Where are the electrons of Pa³⁺?

The protactinium ion Pa³⁺ has 88 electrons and a fixed nucleus, with H = Σᵢ(−½∇ᵢ² − 91/rᵢ) + W (continuum, nonrelativistic, atomic units), where W sums 1/rᵢⱼ over 3828 pairs. Let n count the electrons within R of the nucleus. Bound ⟨n⟩ in an exact ground state, of energy E, for R = 0.022, 0.075, 0.2, 0.57 and 2.6 bohr.

Bounds are rounded outwards (lower ones down, upper ones up). The gap and percentages come from the printed numbers.

The Hartree–Fock determinant [Rn] 5f² ³H gives E ≤ −25005. So for any number t, a lower bound L on H + tn gives, in the ground state, t⟨n⟩ ≥ L − E ≥ L + 25005. Smearing the 88 electrons to Gaussians of width s lowers their repulsion, and their difference from a screening charge (charges q shaped like exp(−r²/a²)) has a positive Coulomb energy. Dropping that square gives Onsager's inequality W ≥ Σᵢu(rᵢ) − D, with u(r) = maxₛ[Σq erf(r/√(a² + s²))/r − 1/(√(2π)s)] and D = ΣΣqq′/√(π(a² + a′²)). That leaves independent electrons, whose lowest levels we add up. At t = 0, (q, a) = (4, 0.024), (15.3, 0.088), (37.7, 0.27), (29.8, 0.88) gives D ≤ 9618.30 (the unrounded sum of self-energies near 266, 1061, 2100, 403 and cross terms near 757, 628, 153, 2292, 582, 1377). At a few radii, with one term for each Gaussian and the smeared electron's self-energy last, adding the terms as rounded:

r | best s | u(r) | screened charge 91 − ru
0.01 | 0.012 | 161 + 194 + 157 + 38 − 33 = 517 | 85.8
0.03 | 0.017 | 113 + 186 + 157 + 38 − 23 = 471 | 76.9
0.1 | 0.036 | 40.0 + 132.1 + 149.4 + 38.0 − 11.1 = 348.4 | 56.2
0.3 | 0.084 | 13.3 + 51.0 + 108.9 + 36.6 − 4.7 = 205.1 | 29.5
1 | 0.30 | 4.00 + 15.30 + 37.68 + 25.98 − 1.33 = 81.63 | 9.4
3 | 1.2 | 1.33 + 5.10 + 12.56 + 9.89 − 0.33 = 28.55 | 5.4

Lower bounds on the filled levels of −½∇² − 91/r + u are 1s² −3638.97, 2s² −635.16, 2p⁶ −615.98, 3s² −161.77, 3p⁶ −152.02, 3d¹⁰ −133.41, 4s² −42.15, 4p⁶ −37.59, 4d¹⁰ −28.99, 4f¹⁴ −17.01, 5s² −10.38, 5p⁶ −8.58, 5d¹⁰ −5.40, 6s² −2.66, 6p⁶ −2.16, 5f² −1.78, so E ≥ −15799.86 − 9618.30 ≥ −25419. That gap, 414 or 1.7% of the upper bound's size, gets divided by t, so t can't be small, while a large t distorts the atom.

The term tn is a barrier of radius R for t > 0, which bounds the count from below, and a well for t < 0, which bounds it from above. The screening is refitted each time. The table has the best t tried from a round series, and, if that gives information, a smaller and a larger one.

R | t | L | count
0.022 | 1000 | −23530 | ≥ 1.4
0.022 | 2000 | −21876 | ≥ 1.5
0.022 | 5000 | −18756 | ≥ 1.2
0.022 | −700 | −26887 | ≤ 2.7
0.022 | −1500 | −28736 | ≤ 2.5
0.022 | −3000 | −32881 | ≤ 2.7
0.075 | 150 | −23974 | ≥ 6.8
0.075 | 300 | −22655 | ≥ 7.8
0.075 | 700 | −19894 | ≥ 7.3
0.075 | −150 | −27000 | ≤ 13.3
0.075 | −300 | −28741 | ≤ 12.5
0.075 | −700 | −34303 | ≤ 13.3
0.2 | 70 | −23526 | ≥ 21.1
0.2 | 150 | −21633 | ≥ 22.4
0.2 | 300 | −19234 | ≥ 19.2
0.2 | −50 | −26907 | ≤ 38.1
0.2 | −100 | −28554 | ≤ 35.5
0.2 | −200 | −32353 | ≤ 36.8
0.57 | 20 | −24242 | ≥ 38.1
0.57 | 50 | −22736 | ≥ 45.3
0.57 | 100 | −20943 | ≥ 40.6
0.57 | −20 | −26673 | ≤ 83.4
0.57 | −50 | −28812 | ≤ 76.2
0.57 | −100 | −32960 | ≤ 79.6
2.6 | 20 | −23918 | ≥ 54.3
2.6 | 50 | −22121 | ≥ 57.6
2.6 | 100 | −19812 | ≥ 51.9
2.6 | −700 | −87016 | ≤ 88.6 (no information)

For the barrier of height 50 and radius 0.57, (q, a) = (3.3, 0.022), (13.8, 0.078), (19.6, 0.21), (49, 0.84) gives D ≤ 7756.93 and, per electron, the lower bounds 1s² −3630.64, 2s² −625.45, 2p⁶ −606.55, 3s² −148.42, 3p⁶ −139.17, 3d¹⁰ −121.60, 4s² −21.06, 4p⁶ −17.48, 4d¹⁰ −11.55, 5s² −10.79, 5p⁶ −8.60, 4f¹⁴ −5.37, 5d¹⁰ −4.21, 6s² −3.22, 6p⁶ −2.70, 6d² −1.78, so H + tn ≥ −14978.50 − 7756.93 ≥ −22736. Hence ⟨n⟩ ≥ (−22736 + 25005)/50 ≥ 45.3. Keeping the screening of t = 0 would give only 35.9.

For the well of depth 50 and radius 0.57, (q, a) = (3.1, 0.021), (13.2, 0.075), (17.5, 0.2), (54, 0.39) gives D ≤ 11762.42 and, per electron, the lower bounds 1s² −3652.99, 2s² −650.09, 2p⁶ −630.78, 3s² −179.77, 3p⁶ −169.84, 3d¹⁰ −150.57, 4s² −65.13, 4p⁶ −60.40, 4d¹⁰ −51.37, 4f¹⁴ −38.68, 5s² −13.46, 5p⁶ −11.21, 5d¹⁰ −7.40, 5g¹⁰ −5.84, so H + tn ≥ −17049.58 − 11762.42 ≥ −28812. Hence ⟨n⟩ ≤ (−28812 + 25005)/(−50) ≤ 76.2. Keeping the screening of t = 0 would give only 80.7.

Taking the best rows, and that the count lies between 0 and 88:

R | subshells with ⟨r⟩ < R | determinant's count | certified count | enclosed charge 91 − ⟨n⟩
0.022 | 1s | 2.0 | 1.5 to 2.5 | 88.5 to 89.5
0.075 | 1s 2s 2p | 10.0 | 7.8 to 12.5 | 78.5 to 83.2
0.2 | 1s 2s 2p 3s 3p 3d | 28.1 | 22.4 to 35.5 | 55.5 to 68.6
0.57 | 1s 2s 2p 3s 3p 3d 4s 4p 4d 4f | 60.1 | 45.3 to 76.2 | 14.8 to 45.7
2.6 | 1s 2s 2p 3s 3p 3d 4s 4p 4d 4f 5s 5p 5d 5f 6s 6p | 87.0 | 57.6 to 88.0 | 3.0 to 33.4

The intervals span 50%, 47%, 47%, 51% and 35% of the determinant's counts. On average at most 30.4 electrons lie beyond 2.6 bohr.